A particle in a wavy disc with the harmonics 1, 2 and 5

A hard wall follows (ρ cos t, ρ sin t), with ρ = 1 + 0.2 cos t + 0.15 cos 2t − 0.05 cos 5t. Bound the lowest eigenvalue λ of the continuum −∇² inside.

Bounds, including those on the sums u and v, are rounded outwards (lower ones down, upper ones up). Percentages come from the printed bounds.

The area is 1.0325π, so Faber–Krahn gives λ ≥ 5.601. In polar coordinates, these two sums solve −∇²ψ = k²ψ exactly, for k = 2.38 and 2.47:

u = J₀(2.38r) + 0.46 J₁(2.38r) cos θ + 0.5 J₂(2.38r) cos 2θ + 0.02 J₃(2.38r) cos 3θ + 0.22 J₄(2.38r) cos 4θ − 4.7 J₅(2.38r) cos 5θ + 8.8 J₆(2.38r) cos 6θ
v = J₀(2.47r) + 0.5 J₁(2.47r) cos θ + 0.5 J₂(2.47r) cos 2θ + 0.13 J₃(2.47r) cos 3θ − 0.03 J₄(2.47r) cos 4θ − 3.5 J₅(2.47r) cos 5θ + 6.6 J₆(2.47r) cos 6θ

Along the part of the wall that symmetry doesn't repeat, with each term rounded to four decimals and left out if that gives zero:

t | r | u on the wall | v on the wall
0° | 1.300 | −0.2903 + 0.1395 + 0.2431 + 0.0065 + 0.0319 − 0.2301 + 0.1181 = 0.0187 | −0.3230 + 0.1285 + 0.2415 + 0.0448 − 0.0048 − 0.1996 + 0.1077 = −0.0049
15° | 1.310 | −0.2975 + 0.1306 + 0.2104 + 0.0047 + 0.0163 − 0.0615 = 0.0030 | −0.3294 + 0.1192 + 0.2087 + 0.0321 − 0.0025 − 0.0533 = −0.0252
30° | 1.292 | −0.2840 + 0.1239 + 0.1216 − 0.0156 + 0.1939 − 0.1141 = 0.0257 | −0.3176 + 0.1149 + 0.1210 + 0.0024 + 0.1683 − 0.1040 = −0.0150
45° | 1.177 | −0.1853 + 0.1332 − 0.0039 − 0.0235 + 0.1067 = 0.0272 | −0.2268 + 0.1319 − 0.0269 + 0.0036 + 0.0932 = −0.0250
60° | 1.000 | 0.0130 + 0.1206 − 0.1069 − 0.0039 − 0.0069 − 0.0368 + 0.0283 = 0.0074 | −0.0334 + 0.1261 − 0.1104 − 0.0274 + 0.0011 − 0.0323 + 0.0261 = −0.0502
75° | 0.874 | 0.1785 + 0.0679 − 0.1603 − 0.0020 + 0.0043 − 0.0383 = 0.0501 | 0.1340 + 0.0727 − 0.1674 − 0.0143 − 0.0007 − 0.0338 = −0.0095
90° | 0.850 | 0.2106 − 0.1790 + 0.0078 − 0.0113 = 0.0281 | 0.1669 − 0.1873 − 0.0012 − 0.0105 = −0.0321
105° | 0.867 | 0.1879 − 0.0681 − 0.1587 + 0.0020 + 0.0042 + 0.0369 = 0.0042 | 0.1436 − 0.0730 − 0.1659 + 0.0140 − 0.0006 + 0.0326 = −0.0493
120° | 0.850 | 0.2106 − 0.1323 − 0.0895 + 0.0027 − 0.0039 + 0.0174 + 0.0113 = 0.0163 | 0.1669 − 0.1421 − 0.0936 + 0.0189 + 0.0006 + 0.0154 + 0.0105 = −0.0234
135° | 0.823 | 0.2474 − 0.1883 + 0.0017 − 0.0069 − 0.0213 = 0.0326 | 0.2047 − 0.2031 + 0.0123 + 0.0011 − 0.0188 = −0.0038
150° | 0.858 | 0.1990 − 0.2285 + 0.0906 − 0.0040 − 0.0316 − 0.0120 = 0.0135 | 0.1550 − 0.2451 + 0.0947 + 0.0006 − 0.0280 − 0.0111 = −0.0339
165° | 0.950 | 0.0772 − 0.2429 + 0.1761 − 0.0024 + 0.0058 + 0.0151 = 0.0289 | 0.0311 − 0.2566 + 0.1827 − 0.0173 − 0.0009 + 0.0133 = −0.0477
180° | 1.000 | 0.0130 − 0.2412 + 0.2139 − 0.0039 + 0.0138 + 0.0735 + 0.0283 = 0.0974 | −0.0334 − 0.2522 + 0.2209 − 0.0274 − 0.0021 + 0.0647 + 0.0261 = −0.0034

A fine grid with a bound on the second derivative proves u ≥ 0.0017 and v ≤ −0.0033 on the whole wall. As v(0) = 1, a nodal domain of v lies inside, so λ ≤ 2.47² = 6.1009. If u were negative somewhere inside, that nodal domain would have the level 2.38², and so by Faber–Krahn an area of at least 1.020π. For r ≤ 0.15, |Jₘ(x)| ≤ (x/2)ᵐ/m! gives u ≥ J₀(0.357) − 0.091 > 0. The remaining area 1.01π is too small. So u is positive, and by Barta λ ≥ 2.38² = 5.6644. Linear programs for the coefficients, which must leave a margin for the gaps in the grid, give:

highest order | lower | upper | gap/upper | time
0 | 3.36 | 8.54 | 61% | 0.2 s
1 | 4.21 | 8.09 | 48% | 0.4 s
2 | 5.27 | 6.42 | 18% | 0.4 s
4 | 5.45 | 6.20 | 12% | 0.6 s
7 | 5.69 | 6.04 | 5.8% | 0.8 s
11 | 5.832 | 5.904 | 1.2% | 1.0 s
17 | 5.854 | 5.881 | 0.46% | 2.0 s

The best lower bound, 5.854, beats Faber–Krahn by 4.5%.